Weighted clusters for the spin-1/2 Heisenberg model on the maple-leaf lattice with centred hexagons, J = (1, 0.6, 0.5, 0.4)

Spins 1/2 sit on the infinite maple-leaf lattice with centred hexagons. Its 2D cell has seven sites (A1 to A6, B), and A5(0,−1) is A5 shifted by (0,−1) cells. Each cell's 21 bonds form four symmetry classes:
class 1, J₁ = 1: A1–A3, A1–A4, A2–A5(0,−1), A2–A6(0,−1), A3–A4, A5–A6 (making triangles)
class 2, J₂ = 0.6: A1–A2, A3–A6, A4–A5(1,0) (making dimers)
class 3, J₃ = 0.5: A1–A5(1,0), A1–A6(0,−1), A2–A3, A2–A4(−1,−1), A3–A5, A4–A6 (making hexagons)
class 4, J₄ = 0.4: A1–B(1,0), A2–B, A3–B, A4–B(1,1), A5–B, A6–B(1,1) (spokes, making six-arm stars)
H = Σ J Sᵢ·Sⱼ counts each bond once, with ħ = 1. Bound the ground-state energy per site, e.

Bounds are rounded outwards (lower ones down, upper ones up). Unless stated otherwise, gaps and percentages come from the printed numbers.

Let c₁, c₂, c₃, c₄ be the means of ⟨S·S⟩ over each class. Then e = (6/7)c₁ + (9/35)c₂ + (3/7)c₃ + (12/35)c₄. Adding angular momenta shows c₃ + 2c₄ ≥ −3/4 on a triangle (A1, A6(0,−1), B(1,0)), c₁ + c₂ + c₃ ≥ −3/4 on a triangle (A1, A2, A3) and 3c₁ ≥ −3/4 on a triangle (A1, A3, A4). Multiplying by 6/35, 9/35 and 0.2 and summing gives e ≥ −0.4715.

Any state bounds e from above. These repeat a unit along the given cell vectors, perhaps with commuting or disjoint gates on top, so that interval arithmetic can evaluate them on the infinite lattice.
optimized unit | repeated by | e ≤
21 unentangled spins | (1,2) (1,−1) | −0.2357
21 spins with 63 commuting gates exp(−iθSᶻSᶻ), one a bond, in local axes | (1,2) (1,−1) | −0.3263
one 16-site and one 12-site cluster | (2,0) (1,2) | −0.3300
one 14-site and one 7-site cluster joined by five 4-site gates | (1,2) (1,−1) | −0.3417

For Anderson's cluster bound, spread one cell's total couplings, 6 for c₁, 1.8 for c₂, 3 for c₃ and 2.4 for c₄, over the matching terms in a cluster, to make an operator W. Averaged over its symmetry copies, ⟨W⟩ = 7e in the ground state, so e ≥ λ/7 for its lowest eigenvalue λ. The weights can be tuned, and other terms added with weights that cancel over equivalent places, since neither changes that average. These are five of 46 clusters tried with tuned weights, each the best trade-off of bound and simplicity in its size range, except V, picked as a weaker contrast:
I, A1 with five of its six neighbours: A1, B(1,0), A6(0,−1), A2, A3, A4
II, A1 with its six neighbours and one further site: A1, A5(1,0), B(1,0), A4, A6(0,−1), A2, A3, A5(0,−1)
III, a triangle with eight of its nine neighbours: A1, A2, A3, A6(0,−1), A4, A5(1,0), B(1,0), B, A5, A6, A5(0,−1)
IV, a triangle with its nine neighbours and one further site: A1, A2, A3, A6(0,−1), A4, A5(1,0), B(1,0), B, A4(−1,−1), A5(0,−1), A5, A6, A3(0,−1)
V, B with its six neighbours and six further sites: B, A2, A3, A5, A1(−1,0), A4(−1,−1), A6(−1,−1), A1, A6, A2(−1,0), A4(−1,0), A5(0,−1), A3(−1,−1)

The table has certified lower bounds on e, with the number of free weights in brackets. The gap is from a row's best bound to the best trial state's energy, relative to that energy's magnitude, 0.3417.
cluster | sites | bonds by class | equal weights | tuned weights | added pair terms | added four-site terms | gap | seconds
I | 6 | 4+1+2+2 | −0.5526 | −0.4333 (5) | −0.4331 (6) | none free | 27% | <0.1
II | 8 | 6+2+3+3 | −0.4977 | −0.4025 (10) | −0.3994 (15) | −0.3962 (48) | 16% | 0.2
III | 11 | 7+3+5+6 | −0.4645 | −0.3948 (17) | −0.3905 (35) | not run | 14% | 1
IV | 13 | 7+5+7+7 | −0.4649 | −0.3908 (22) | −0.3862 (53) | not run | 13% | 6
V | 13 | 6+6+6+6 | −0.6697 | none free | none free | none free | 96% | 0.3
On IV, tuned weights close 60% of the gap from −0.4649 and added pair terms 3.7%. The 11 sites of III beat the 13 of V by 0.2792.

Number the sites of II from 1 to 8. Each row's terms share its weight evenly.
for | terms | equal weight | mean in a ground state of that W | tuned weight
c₁ | 1–4 | 1 | −0.138 | 2.02
c₁ | 1–7 | 1 | 0.011 | 1.99
c₁ | 4–7 | 1 | −0.577 | 0.99
c₁ | 5–6 | 1 | 0.077 | 0.61
c₁ | 5–8 | 1 | −0.335 | 0.19
c₁ | 6–8 | 1 | −0.464 | 0.2
c₂ | 1–6 | 0.9 | −0.305 | 1.46
c₂ | 2–4 | 0.9 | −0.193 | 0.34
c₃ | 1–2 | 1 | −0.233 | 1.2
c₃ | 1–5 | 1 | −0.426 | 1.47
c₃ | 6–7 | 1 | −0.311 | 0.33
c₄ | 1–3 | 0.8 | 0.104 | 1.53
c₄ | 2–3 | 0.8 | −0.571 | 0.38
c₄ | 3–5 | 0.8 | −0.334 | 0.49
Equal weights let c₁ be −0.577 on 4–7 but 0.077 on the equivalent 5–6. Tuning gives these two terms the weights 0.99 and 0.61, and both means become −0.230 in a mixture of the tuned W's lowest states. For total Sᶻ = 0, 1, 2, 3, 4, W's lowest levels are −2.8174, −2.8174, −2.7051, −2.3791, 3.3000. With these rounded weights, interval Cholesky factorization proves W ≥ −2.8175, so e ≥ −0.4025.

That optimum still tells apart operators that the lattice makes equivalent. Added terms equalize the sets (a), (b) and (c) in turn, each the best of up to four tried, using four of the five further free weights.
set | added terms | mean just before its turn | weight
(a) | S·S on 4–5 | −0.112 | 0.194
(a) | S·S on 7–8 | −0.247 | −0.194
(b) | S·S on 3–7 | −0.069 | 0.154
(b) | S·S on 3–8 | −0.145 | −0.154
(c) | S·S on 1–8 | 0.182 | −0.308
(c) | S·S on 2–7 | 0.219 | 0.125
(c) | S·S on 4–6 | 0.210 | 0.183
The 14 earlier weights are now 1.99, 2.011, 0.886, 0.638, 0.233, 0.242, 1.405, 0.395, 1.176, 1.438, 0.386, 1.577, 0.335, 0.488. With this rounding, W ≥ −2.7978, so e ≥ −0.3997, a gain of 0.0028. With unrounded weights, the three steps bring 59%, 17% and 24% of the gain. The table's −0.3994 comes from a separate certificate, with all 15 free weights tuned to seven decimals.

The best lower bound is the table's entry for IV with added pair terms, whose certificate isn't printed. So −0.3862 ≤ e ≤ −0.3417, which is 0.1060 to 0.1505 below the unentangled state's −0.2357. Diagonalizing 14 sites with periods (1,2) (1,0) gives an uncertified −0.3555.
uncertified mean | optimum of cluster IV | best trial state | difference × coefficient in e
c₁ | −0.2271 | −0.2235 | 0.0031
c₂ | −0.2314 | −0.2050 | 0.0068
c₃ | −0.1352 | −0.1076 | 0.0118
c₄ | −0.2160 | −0.1498 | 0.0227
The last column adds up to 0.0444, which differs from cluster IV's gap of 0.0445 owing to rounding.

Retuning cluster IV, without added terms, at other values of J₂ gives these bounds, beside its uncertified means:
J₂ | e ≥ | c₁ | c₂ | c₃ | c₄
0 | −0.3711 | −0.23 | 0.06 | −0.33 | −0.11
0.2 | −0.3695 | −0.23 | −0.03 | −0.29 | −0.14
0.4 | −0.3759 | −0.23 | −0.12 | −0.22 | −0.18
0.8 | −0.4145 | −0.22 | −0.33 | −0.07 | −0.24
1 | −0.4474 | −0.20 | −0.44 | 0.0002 | −0.26
1.4 | −0.5358 | −0.16 | −0.58 | 0.07 | −0.24
Used as a trial state at another J₂, the original ground state has energy e + ((3/7)c₂)(J₂ − 0.6), which can't be below that row's bound. Since e ≤ −0.3417, J₂ = 1.4 gives c₂ ≥ (−0.5358 + 0.3417)/(12/35) ≥ −0.567 and J₂ = 0 gives c₂ ≤ (−0.3711 + 0.3417)/(−9/35) ≤ 0.115.